A moment hierarchy for spins 1 on a 14-site fragment of the face-centred cubic lattice

All 14 sites have spin s = 1. H = Σ J Sᵢ·Sⱼ over 31 bonds:
J = 1 on the path 1–2–…–14, 1–3, 1–4, 2–4, 3–5, 3–6, 4–6, 5–7, 5–8, 6–8, 7–9, 7–10, 8–10, 9–11, 9–12, 10–12, 11–13, 11–14, 12–14
It has 4,782,969 states and 256 site symmetries. Enclose its ground-state energy E₀.

Bounds are rounded outwards (lower ones down, upper ones up). Gaps and percentages come from the printed bounds.

Luttinger–Tisza. As a matrix, J + diag(μ) ⪰ 0 for μ = 1 on {1,2,13,14} and 3 on {3…12}. Then H + ½Σ μSᵢ² is a sum of squares, and E₀ ≥ −½Σ μ s(s+1) = −½(4×1×2 + 10×3×2) ≥ −34.000. With s² instead, unentangled states have ⟨H⟩ ≥ −17.000.

Or split H into solvable pieces and their symmetry images, and add up the minima. S(A) sums the spins on the sites A:
  0.5 S(5,6)·S(3,4,7,8) ≥ −0.5×2×(4 + 1) = −5; likewise S(9,10)·S(7,8,11,12)
  0.5 S(1,2,3,4)² ≥ 0; likewise S(11,12,13,14)²
  0.25 S(3,4,5,6)² ≥ 0; likewise S(9,10,11,12)²
  0.25 S(5,6,7,8)² ≥ 0; likewise S(7,8,9,10)²
  −0.5 S₃·S₄ ≥ −0.5×1×1 = −0.5; likewise S₁₁·S₁₂
Pairs in several pieces get their full J: 1 + 0.5 − 0.5 = 1 on 3–4; 2×0.5 = 1 on 3–5, 5–6, 5–7, 7–8 (and pairs equivalent by symmetry). Subtract the squares' s(s+1) terms, 8×2 = 16. So E₀ ≥ −2×5 − 2×0.5 − 16 = −27. Luttinger–Tisza's optimum would make 0.5 S(5,6)·S(3,4,7,8) ≈ −8.0, below its minimum.

From above, couple spins of sizes a and b to c (a ⊗ b → c), step by step. In a coupled state Sᵢ acts as gᵢS(A) (projection theorem), with g = 1 at first. Joining A to B adds the energy K times the product S(A)·S(B), where K = Σ J gᵢgⱼ over the bonds between them:
  Align S(1,2,5,6) to 4: g = 1/4, inner bonds 2×1×1 = 2.
  Align S(3,4) to 2: g = 1/2, inner bonds 1×1 = 1.
  Align S(7,8) to 2: g = 1/2, inner bonds 1×1 = 1.
  Align S(9,10,13,14) to 4: g = 1/4, inner bonds 2×1×1 = 2.
  Align S(11,12) to 2: g = 1/2, inner bonds 1×1 = 1.
  S(9,10,13,14) with S(11,12), 4 ⊗ 2 → 2: product (6 − 20 − 6)/2 = −10, K = 8×1×(1/4)×(1/2) = 1, energy −10; g scales by (20 − 10)/6 = 5/3 and −2/3.
  S(1,2,5,6) with S(3,4), 4 ⊗ 2 → 2: product (6 − 20 − 6)/2 = −10, K = 8×1×(1/4)×(1/2) = 1, energy −10; g scales by (20 − 10)/6 = 5/3 and −2/3.
  S(1…6) with S(9…14), 2 ⊗ 2 → 4: product (20 − 6 − 6)/2 = 4, K = 0, energy 0; g scales by 1/2 and 1/2.
  S(1…6,9…14) with S(7,8), 4 ⊗ 2 → 2: product (6 − 20 − 6)/2 = −10, K = 8×1×(5/24)×(1/2) = 5/6, energy −25/3.
So E₀ ≤ 2×2 + 3×1 − 2×10 − 25/3 = −64/3, with S = 2.

Matrix-product states of spin 2 keeping 10, 30 and 61 multiplets (2 s) certify E₀ ≤ −22.151, −22.154 and −22.154. From below, minimize ⟨H⟩ over moments that obey ⟨O†O⟩ ≥ 0 for O in a growing span of operators, and two commutator conditions that any ground state meets. Quadratics are Sᵢ·Sⱼ, Sᵢ×Sⱼ and the symmetric traceless tensors SᵢᵃSⱼᵇ (also with i = j). Gaps are relative to the best trial energy, −22.154:
  the identity and the 14 spins, which is Luttinger–Tisza with the best μ (16 moments, <0.1 s): E₀ ≥ −34.000, gap 53%
  + quadratics on the 31 bonds (155 moments, 0.1 s): E₀ ≥ −22.868, gap 3.2%
  + quadratics on 51 pairs within distance 2 (232 moments, 0.2 s): E₀ ≥ −22.601, gap 2.0%
  + quadratics on all 91 pairs (317 moments, 0.3 s): E₀ ≥ −22.502, gap 1.6%
  + ⟨[H, Sᵢ·Sⱼ×Sₖ]⟩ = 0 (317 moments, 0.2 s): E₀ ≥ −22.480, gap 1.5%
  + ⟨[O†, [H, O]]⟩ ≥ 0 (317 moments, 0.8 s): E₀ ≥ −22.465, gap 1.4%
  + Sᵢ(Sⱼ·Sₖ) and Sᵢ·Sⱼ×Sₖ on connected sites (1046 moments, 2 s): E₀ ≥ −22.196, gap 0.19%
So −1.5855 ≤ E₀/14 ≤ −1.5824. Entanglement gains at least −17 + 22.154 = 5.154, and the enclosure's width, 0.042, is 0.81% of that.

The quadratics gain 11.498 in reaching −22.502. That bound falls to −23.329 (7% of the gain lost) without Sᵢ·Sⱼ, falls to −26.853 (38% of the gain lost) without Sᵢ×Sⱼ and barely changes without the tensors.

Uncertified mean ⟨Sᵢ·Sⱼ⟩ in the last relaxation (trial state in brackets), for 55 of the 91 pairs:
  distance 1: 0.469 (1.000) on 2 pairs like 1–2, −1.149 (−1.295) on 8 pairs like 1–3, 1.000 (1.000) on 2 pairs like 3–4, −1.174 (−1.155) on 8 pairs like 3–5, 1.000 (1.000) on 2 pairs like 5–6, −1.194 (−1.194) on 8 pairs like 5–7, 1.000 (1.000) on 7–8
  distance 2: 0.824 (0.943) on 8 pairs like 1–5
  distance 3: −0.760 (−0.870) on 8 pairs like 1–7
  distance 4: 0.672 (0.780) on 8 pairs like 1–9
The pieces' gap of 22% arises as the trial state's unrounded correlations give 0.5 S(5,6)·S(3,4,7,8) ≈ −4.70 against −5, 0.5 S(1,2,3,4)² ≈ 0.82 against 0, 0.25 S(3,4,5,6)² ≈ 0.69 against 0 and 0.25 S(5,6,7,8)² ≈ 0.61 against 0. Any other piece is within 0.01 of its minimum.

With ⟨H⟩ at most the trial energy, quadratics and commutators certify that in any ground state ⟨Sᵢ·Sⱼ⟩, averaged over the 2 pairs like 1–2, is in [−0.962, 1], which leaves its sign open. Likewise S(S+1) ≤ 6.5, so the total spin is at most 2.